Bottom of the lowest band, from local energies, in a face-centred cubic lattice with space group F4̄3m

A particle in the infinite continuum has H = −∇² + V, where

V = −3 C₁ + 1.5 C₂
C₁ = cos x cos y cos z
C₂ = sin 3x sin y sin z + cyclic

Lengths are in units of a/2π and energies of (2πħ/a)²/2m, for a cube of side a. Reciprocal vectors G = (h, j, l) have integer entries that are all even or all odd, and |G|² = h² + j² + l². Bound the least energy E₀, which is measured from V's mean. “+ cyclic” adds the two images, under x → y → z → x, of all the terms before it in its sum.

Bounds and percentage ranges are rounded outwards (lower limits down, upper ones up). Percentages come from the printed numbers.

Term by term V ≥ −(3×1 + 1.5×3) = −7.5, and subdividing the cell proves V ≥ v = −4.51. To improve on E₀ ≥ −4.51, write H = (∇ + ∇S)†·(∇ + ∇S) + ε, with S real and periodic. Here ε = V + ∇²S − |∇S|² is the local energy of exp(−S). The first term is nonnegative and annihilates exp(−S), so min ε ≤ E₀ ≤ max ε (Barta).

Build S from C₁ and C₂. Each symmetrized wave C below has −∇²C = tC, so its coefficient in ∇Cᵢ·∇Cⱼ is that in CᵢCⱼ times (tᵢ + tⱼ − t)/2.

wave | t | size at most
C₁ | 3 | 1
C₂ | 11 | 3
C₃ = cos 2x + cos 2y + cos 2z | 4 | 3
C₄ = cos(2x + 2y) + cos(2x − 2y) + cyclic | 8 | 6
C₅ = cos 2x cos 2y cos 2z | 12 | 1
C₆ = sin 2x sin 2y sin 2z | 12 | 1
C₇ = cos 4x cos 2y + cos 4x cos 2z + cyclic | 20 | 6
C₈ = cos 4x cos 2y cos 2z + cyclic | 24 | 3
C₉ = sin 4x sin 2y sin 2z + cyclic | 24 | 3
C₁₀ = cos(4x + 4y) + cos(4x − 4y) + cyclic | 32 | 6
C₁₁ = cos 6x + cos 6y + cos 6z | 36 | 3
C₁₂ = cos 4x cos 4y cos 2z + cyclic | 36 | 3
C₁₃ = cos 6x cos 2y + cos 6x cos 2z + cyclic | 40 | 6
C₁₄ = cos 6x cos 2y cos 2z + cyclic | 44 | 3

C₁² = 1/8 + (1/8) C₃ + (1/16) C₄ + (1/8) C₅, so |∇C₁|² = 3/8 + (1/8) C₃ − (1/16) C₄ − (3/8) C₅
C₁C₂ = (3/8) C₆ + (1/8) C₉, so ∇C₁·∇C₂ = (3/8) C₆ − (5/8) C₉
C₂² = 3/8 − (1/4) C₃ + (3/16) C₄ − (3/4) C₅ − (1/4) C₇ + (1/2) C₈ + (1/8) C₁₀ − (1/8) C₁₁ − (1/4) C₁₂ + (1/8) C₁₃ − (1/8) C₁₄, so |∇C₂|² = 33/8 − (9/4) C₃ + (21/16) C₄ − (15/4) C₅ − (1/4) C₇ − (1/2) C₈ − (5/8) C₁₀ + (7/8) C₁₁ + (7/4) C₁₂ − (9/8) C₁₃ + (11/8) C₁₄

For S = s₁C₁ + s₂C₂, ε has mean −0.375 s₁² − 4.125 s₂², and its terms include C₁ times −3 − 3 s₁ and C₂ times 1.5 − 11 s₂.

The coefficients −1 and 3/22 would make ∇²S cancel V. Tuned for a term-by-term estimate, S = −0.79 C₁ + 0.14 C₂ gives
ε = −0.3148875 − 0.63 C₁ − 0.04 C₂ − 0.0339125 C₃ + 0.01328125 C₄ + 0.3075375 C₅ + 0.08295 C₆ + 0.0049 C₇ + 0.0098 C₈ − 0.13825 C₉ + 0.01225 C₁₀ − 0.01715 C₁₁ − 0.0343 C₁₂ + 0.02205 C₁₃ − 0.02695 C₁₄.
The waves add up to at most 2.2365 in size, so E₀ ≥ −2.552.

Tuned for the true minimum, S = −0.81 C₁ + 0.12 C₂ gives
ε = −0.3054375 − 0.57 C₁ + 0.18 C₂ − 0.0496125 C₃ + 0.02210625 C₄ + 0.3000375 C₅ + 0.0729 C₆ + 0.0036 C₇ + 0.0072 C₈ − 0.1215 C₉ + 0.009 C₁₀ − 0.0126 C₁₁ − 0.0252 C₁₂ + 0.0162 C₁₃ − 0.0198 C₁₄.
Subdivision proves −0.780 ≤ ε ≤ 0.58 everywhere.

Since min ε is concave in S, it can be maximized numerically, and then proved by subdivision. The listed waves join S in order of their terms' sizes in the last ε above. The shortfall is measured from the upper end of −0.4541 ≤ E₀ ≤ −0.4540, which Ritz's method and a Schur complement give in 784 fully symmetric functions (the ground state is positive, so it has that symmetry).

waves in S | rounded coefficients of C₁, C₂ | E₀ ≥ | relative shortfall | time
C₁ and C₂ | −0.81, 0.12 | −0.780 | 72% | 1.5 s
+ C₅, C₉ | −0.97, 0.13 | −0.629 | 39% | 0.6 s
+ C₃, C₄, C₁₃ | −0.97, 0.13 | −0.590 | 30% | 0.7 s
+ C₆, C₇, C₈, C₁₀, C₁₁, C₁₂, C₁₄ | −0.97, 0.13 | −0.526 | 16% | 0.7 s

Add one wave to C₁ and C₂ and optimize again, for six of the twelve others. C₃ with a rounded coefficient of −0.0035 gives E₀ ≥ −0.770 (removing 3.1% of the shortfall), C₄ with 0.0016 gives −0.761 (5.8%) and C₅ with 0.039 gives −0.712 (21%). C₉, C₁₂ and C₁₃ each remove little or nothing.

Second-order perturbation theory gives −3²×(1/8)/3 − 1.5²×(3/8)/11 ≈ −0.4517, which is provably too high, by 0.50% to 0.53% of |E₀|.